Building a superpotential for a sum of two powers in two dimensions, one function at a time

In the continuum in two dimensions, H = −∇² + V(r) (ħ = 1, mass ½), with V(r) = r − 0.2/√r. Bound the lowest level E with m = 0 and with |m| = 1 by factorizing H. Errors are relative to the kinetic energy.

Bounds are rounded outwards (lower ones down, upper ones up). Errors come from the printed numbers, unless stated otherwise.

For m = 0 and any φ(r), let A = d/dr − 1/(2r) + φ. On reduced radial functions H = A†A + L, where L = V + φ′ + φ/r − φ², so E ≥ inf L (Barta), as A†A ≥ 0. If the solution of Au = 0 has a finite norm and energy, it gives the upper bound ⟨L⟩. Maximizing inf L is a convex problem. Of 33 candidate terms, each step adds the one that does best and can be rounded and proved in interval arithmetic, with near ties going to the shorter formula. A few of the others, picked by rank, are compared with it, using unrounded and uncertified optima. The tables give each step's bounds, L at a few radii, and the time to round and prove the lower bound. Errors are measured from the middle of the node count's interval.

1. Alone, √r leaves an error of 27%. Using √(0.2 + r) instead would make it 1.4 times as large, and using a constant instead would make it 3.6 times as large. With φ = 0.7√r, L = 0.85/√r + 0.51r ≥ 1.354, tightest at r ≈ 0.88. Here u = √r exp(−7r^(3/2)/15).
2. Adding r e^(−0.2r) removes 91% of the error. That gain would be 96% as large with r/(25 + r²), under 1% with a constant and under 1% with 1/r. With φ = 0.2√r + 0.603r e^(−0.2r), L = 0.1/√r + 0.96r + 1.206e^(−0.2r) − 0.1206r e^(−0.2r) − 0.2412r^(3/2) e^(−0.2r) − 0.363609r²e^(−0.4r) ≥ 1.503, tightest at r ≈ 0.37 and 1.4. Here u = √r exp(−2r^(3/2)/15 + 15.075e^(−0.2r) + 3.015r e^(−0.2r)).
3. Adding r/√(4 + r²) removes 51% of the error. That gain would be 77% as large with r e^(−0.25r²), under 1% with √(5 + r) and under 1% with 1/√r. With φ = 0.18√r + r e^(−0.2r) − 0.673r/√(4 + r²), L = 0.07/√r + 0.9676r + 2e^(−0.2r) − 0.2r e^(−0.2r) − 0.36r^(3/2) e^(−0.2r) − 1.346/√(4 + r²) + 0.24228r^(3/2)/√(4 + r²) − r²e^(−0.4r) + 1.346r²e^(−0.2r)/√(4 + r²) − 0.452929r²/(4 + r²) + 0.673r²/(4 + r²)^(3/2) ≥ 1.5109, tightest at r ≈ 0.54 and 1.9.
4. Adding r e^(−0.04r²) removes 50% of the error. That gain would be 85% as large with r/(4 + r²). With φ = 0.136√r + 1.3r e^(−0.2r) − 0.89r/√(4 + r²) − 0.1098r e^(−0.04r²), φ′ = 0.068/√r + 0.26(5 − r)e^(−0.2r) − 3.56/(4 + r²)^(3/2) + 0.004392(2r² − 25)e^(−0.04r²) and L ≥ 1.5147, tightest at r ≈ 0.076, 0.76 and 1.7.
5. Adding r/√(25 + r²) removes 89% of the error. That gain would be 99.7% as large with r e^(−0.5r). With φ = 0.146√r + 1.14r e^(−0.2r) − 0.547r/√(4 + r²) − 0.3538r e^(−0.04r²) + 1.0424r/√(25 + r²), φ′ = 0.073/√r + 0.228(5 − r)e^(−0.2r) − 2.188/(4 + r²)^(3/2) + 0.014152(2r² − 25)e^(−0.04r²) + 26.06/(25 + r²)^(3/2) and L ≥ 1.51811, tightest at r ≈ 0.99 and 2.0.

A validated node count gives 1.518536148 < E < 1.518536149, with a kinetic energy near 0.617.
step | lower | error | upper | error | L(0.08) | L(0.49) | L(1) | L(1.8) | L(3) | time
1 | 1.354 | 27% | 1.5283 | 1.6% | 3.046 | 1.464 | 1.360 | 1.552 | 2.021 | 8 ms
2 | 1.503 | 2.5% | 1.5196 | 0.17% | 1.600 | 1.506 | 1.507 | 1.513 | 1.728 | 30 ms
3 | 1.5109 | 1.2% | 1.51879 | 0.041% | 1.5975 | 1.5111 | 1.5151 | 1.5116 | 1.6096 | 70 ms
4 | 1.5147 | 0.62% | 1.51874 | 0.033% | 1.5150 | 1.5159 | 1.5153 | 1.5148 | 1.6046 | 0.1 s
5 | 1.51811 | 0.069% | 1.518536227 | 0.000013% | 1.52701 | 1.51883 | 1.51812 | 1.51818 | 1.52044 | 0.2 s

Refitting without one term multiplies the final unrounded error by ∞ (√r), 28 (r e^(−0.2r)), 13 (r/√(4 + r²)), 13 (r e^(−0.04r²)) and 9.2 (r/√(25 + r²)). At step 4 the dual optimum (uncertified), the lowest-energy distribution that these terms can't rule out, puts probabilities 0.033, 0.572 and 0.395 at r ≈ 0.0761, 0.698 and 1.84. Its ⟨r⟩ ≈ 1.13 and ⟨V⟩ ≈ 0.909 compare with the true 1.12 and 0.902.

For |m| = 1, L = V + φ′ + 3φ/r − φ².

1. Alone, √r leaves an error of 13%. Using √(0.5 + r) instead would make it 1.5 times as large, and using a constant instead would make it 3.3 times as large. With φ = 0.7√r, L = 2.25/√r + 0.51r ≥ 2.592, tightest at r ≈ 1.7. Here u = r^(3/2) exp(−7r^(3/2)/15).
2. Adding r/√(25 + r²) removes 94% of the error. That gain would be 94% as large with r/(1 + r²). With φ = 0.29√r + 1.636r/√(25 + r²), L = 0.815/√r + 0.9159r + 6.544/√(25 + r²) − 0.94888r^(3/2)/√(25 + r²) − 2.676496r²/(25 + r²) − 1.636r²/(25 + r²)^(3/2) ≥ 2.71, tightest at r ≈ 1.2 and 2.7. Here u = r^(3/2) exp(−29r^(3/2)/150 − 1.636√(25 + r²)).
3. Adding r e^(−r) removes 54% of the error. That gain would be 73% as large with r/(0.25 + r²). With φ = 0.06√r + 2.34r/√(25 + r²) + 0.2255r e^(−r), L = 0.01/√r + 0.9964r + 9.36/√(25 + r²) − 0.2808r^(3/2)/√(25 + r²) − 5.4756r²/(25 + r²) − 2.34r²/(25 + r²)^(3/2) + 0.902e^(−r) − 0.2255r e^(−r) − 0.02706r^(3/2) e^(−r) − 1.05534r²e^(−r)/√(25 + r²) − 0.05085025r²e^(−2r) ≥ 2.714, tightest at r ≈ 1.1 and 2.6.

A validated node count gives 2.7174159 < E < 2.7174160, with a kinetic energy near 0.983.
step | lower | error | upper | error | L(0.4) | L(1.1) | L(1.8) | L(2.7) | L(4) | time
1 | 2.592 | 13% | 2.7261 | 0.88% | 3.762 | 2.706 | 2.595 | 2.746 | 3.165 | 6 ms
2 | 2.71 | 0.75% | 2.717500 | 0.0086% | 2.8927 | 2.7107 | 2.7139 | 2.7104 | 2.7634 | 40 ms
3 | 2.714 | 0.35% | 2.717471 | 0.0056% | 2.7418 | 2.7141 | 2.7163 | 2.7141 | 2.7696 | 70 ms

At step 2 the dual optimum (uncertified), the lowest-energy distribution that these terms can't rule out, puts probabilities 0.556 and 0.444 at r ≈ 1.21 and 2.72. Its ⟨r⟩ ≈ 1.88 and ⟨V⟩ ≈ 1.73 compare with the true 1.89 and 1.73.

These factorizations alone put the excitation energy between 1.1954 and 1.1994.